Spin conditions in density-matrix bounds: the cyanate ion (NCO⁻) with C–O at 2.4 Å, (8e, 8o)

The model geometry is linear, with these bond lengths in Å: C–O 1.22; C–N 1.19. From there C–O is set to 2.4 Å, the pieces moving rigidly. H is the Coulomb Hamiltonian of 8 electrons in the 8 natural orbitals of a CASSCF/def2-SVP solution, averaged equally over ³A₁ and ¹A₁, with 7 inner orbitals (5 a₁, 1 b₁, 1 b₂) kept full. This finite model is defined by its integrals in double precision, and its lower bounds say nothing about the continuum.

Orbitals (C2v labels; main atomic weights):
1 (a₁): σ(C–N); N 2p 59%, C 2s 29%
2 (b₁), 3 (b₂): π(C–N); N 2p 57%, C 2p 43%
4 (a₁): σ(C–O); O 2p 35%, C 2p 33%, C 2s 28%
5 (a₁): σ*(C–O); O 2p 64%, C 2s 19%
6 (b₁), 7 (b₂): π*(C–N); C 2p 56%, N 2p 43%
8 (a₁): σ*(C–N); C 2p 30%, N 2p 24%, C 2s 20%

The determinant Φ with occupations |22211000⟩ and unpaired spins up lies at −166.7817 hartree. E is H's lowest triplet eigenvalue, in millihartree (mEh) from there, and −E will be called the correlation energy. How much does each way of imposing the spin tighten the lower bound, and can the bounds order the triplet and the singlet of this H?

Energy bounds are rounded outwards (lower ones down, upper ones up). The gaps and percentages that follow come from the printed numbers.

⟨H⟩ is linear in the one- and two-electron density matrices (the moments), so its minimum under conditions that every state obeys is a lower bound, here certified in interval arithmetic. The minimizing moments are called the optimum. With annihilators a, occupations n = a†a and their total N, ⟨B†B⟩ ≥ 0 for any linear combination B of monomials aa (D), a†a† (Q) or a†a (G). For aaa (T1) or a†aa (T2), the three-electron terms cancel in ⟨B†B + BB†⟩ ≥ 0. T2′ is ⟨B†B + CC†⟩ ≥ 0, where C is of type a†aa and B adds single annihilators to it.

Full CI (584 ³A₁ functions) gives a state Ψ with the leading weights |22211000⟩ 0.898, |21111110⟩ 0.019, |20211200⟩ 0.017, |22011020⟩ 0.017, |21211100⟩ 0.0073, |22111010⟩ 0.0073 and occupations 1.977, 1.920, 1.920, 1.008, 0.996, 0.081, 0.081, 0.018. Ψ proves E ≤ −141.436 and is numerically exact, so a lower bound's gap to that is its own slack. The lowest singlet (¹A₁, led by |22220000⟩ 0.805, |22202000⟩ 0.107) is at most −207.927, the lowest quintet (⁵A₁, led by |21211100⟩ 0.468, |22111010⟩ 0.468) is at most 115.9 and the lowest septet (⁷A₁, led by |21111110⟩ 0.983, |11121110⟩ 0.0038) is at most 387.6.

With only ⟨X(N − 8)⟩ = 0, for X = 1 or a†a, every spin is admitted, so the singlet caps the bound at −207.927. ⟨X(S_z − 1)⟩ = 0 admits every S ≥ 1. ⟨S²⟩ = 2 on spin-averaged moments admits mixtures, such as 5/6 singlet and 1/6 septet (5/6×0 + 1/6×12 = 2). Those trial states give 5/6×(−207.927) + 1/6×387.6 ≈ −108.7, which is above E, so this mixture does no harm. One can also fix ⟨S²⟩ together with any S_z of the triplet. In the top component, S_z = 1, which is Ψ's and has 5 ↑ and 3 ↓ electrons, ⟨S₋S₊⟩ = 2 − 1×2 = 0, so ⟨XS₊⟩ = 0 as well.

Lower bounds on E, with gaps over the correlation energy (– was not run):
imposed | moments | DQG | DQG+T1 | DQG+T1+T2′ | seconds | ⟨S²⟩ at DQG
no spin | 352 | −231.5 (64%) | −217.3 (54%) | −209.5 (48%) | 0.3/0.5/2.7 | 0.03
S², averaged | 352 | −176.5 (25%) | −152.82 (8.0%) | −145.43 (2.8%) | 0.2/0.4/2.4 | 2.00
S_z = 1 alone | 876 | −153.53 (8.6%) | −147.16 (4.0%) | – | 1.4/2.5 | 2.00
S², S_z = 0 | 876 | −176.4 (25%) | −152.52 (7.8%) | – | 1.1/2.5 | 2.00
S², S_z = 1, S₊ | 876 | −153.29 (8.4%) | −147.08 (4.0%) | −142.447 (0.71%) | 1.1/2.0/14 | 2.00

The top component closes 66% of the averaged DQG gap. In a true triplet, the projection theorem gives that component's n↑, n↓ = n/2 ± 1/2 ⟨s·S⟩ for an orbital with occupation n and spin s. At the DQG optima (uncertified):
orbital | n↑, n↓ in Ψ | top component | averaged n | averaged ⟨s·S⟩ | implied n↑, n↓
1 | 0.991, 0.986 | 0.989, 0.981 | 1.969 | 0.001 | 0.985, 0.984
2 | 0.963, 0.957 | 0.959, 0.941 | 1.841 | 0.143 | 0.992, 0.849
3 | 0.963, 0.957 | 0.959, 0.941 | 1.841 | 0.143 | 0.992, 0.849
4 | 0.991, 0.017 | 0.988, 0.038 | 1.247 | 0.767 | 1.007, 0.240
5 | 0.988, 0.008 | 0.983, 0.014 | 0.851 | 0.843 | 0.847, 0.004
6 | 0.047, 0.034 | 0.055, 0.038 | 0.114 | 0.055 | 0.085, 0.030
7 | 0.047, 0.034 | 0.055, 0.038 | 0.114 | 0.055 | 0.085, 0.030
8 | 0.010, 0.008 | 0.011, 0.009 | 0.025 | −0.006 | 0.010, 0.016
No triplet has n₄↑ = 1.007.

Even in the top component, the DQG optimum violates T1, for example on orbitals 2 [π(C–N)] and 6 [π*(C–N)]. For B = a₆↑a₂↓a₂↑ (braces are anticommutators), {B†, B} = n₂↑n₂↓n₆↑ + (1−n₂↑)(1−n₂↓)(1−n₆↑) = 1 − n₂↑ − n₂↓ − n₆↑ + n₂↑n₂↓ + n₂↑n₆↑ + n₂↓n₆↑ has the mean 0.001 in Ψ, but −0.002 in that optimum. Alone, this inequality gains next to nothing.

There too, the DQG optimum violates T2, for example on orbitals 2, 3 [π(C–N)], 4 [σ(C–O)] and 5 [σ*(C–O)]. Take B₁ = a†₄↑a₃↓a₂↓ and B₂ = a†₅↑a₃↓a₂↓.
rounded mean of | Ψ | DQG
{B₁†, B₁} = n₂↓n₃↓(1−n₄↑) + (1−n₂↓)(1−n₃↓)n₄↑ = n₄↑ + n₂↓n₃↓ − n₂↓n₄↑ − n₃↓n₄↑ | 0.006 | 0.000
{B₂†, B₂} = n₂↓n₃↓(1−n₅↑) + (1−n₂↓)(1−n₃↓)n₅↑ | 0.005 | −0.001
{B₁†, B₂} = −[n₂↓n₃↓ − (1−n₂↓)(1−n₃↓)]a†₅↑a₄↑ = (1 − n₂↓ − n₃↓)a†₅↑a₄↑ | 0.001 | −0.006
The last column's −0.001 for B₂ is already impossible, and the cross term makes it worse. For B = B₁ + B₂, ⟨B†B + BB†⟩ = 0.000 − 0.001 − 2×0.006 = −0.013, against 0.013 in Ψ. Alone, this 2×2 block gives E ≥ −153.25, closing 0.3% of the gap.

With averaged moments, the DQG optimum violates T1, for example on orbitals 2 [π(C–N)] and 6 [π*(C–N)]. For B = a₆↑a₂↓a₂↑, {B†, B} = n₂↑n₂↓n₆↑ + (1−n₂↑)(1−n₂↓)(1−n₆↑) = 1 − n₂↑ − n₂↓ − n₆↑ + n₂↑n₂↓ + n₂↑n₆↑ + n₂↓n₆↑ has the mean 0.001 in the averaged Ψ, but −0.015 in that optimum.

The singlet is bounded with averaged moments and ⟨S²⟩ = 0. With the top component's bounds and the two trial energies, that encloses its height above the triplet.
conditions | singlet ≥ | at least | at most
DQG | −231.0 | −231.0 − (−141.436) = −89.564 | −207.927 − (−153.29) = −54.637
DQG+T1 | −216.27 | −216.27 − (−141.436) = −74.834 | −207.927 − (−147.08) = −60.847
DQG+T1+T2′ | −209.429 | −209.429 − (−141.436) = −67.993 | −207.927 − (−142.447) = −65.480
DQG proves that the singlet is the lower of the two in these orbitals, and the last rung pins the splitting to a width of 2.513, or 3.8% of the trial energies' difference.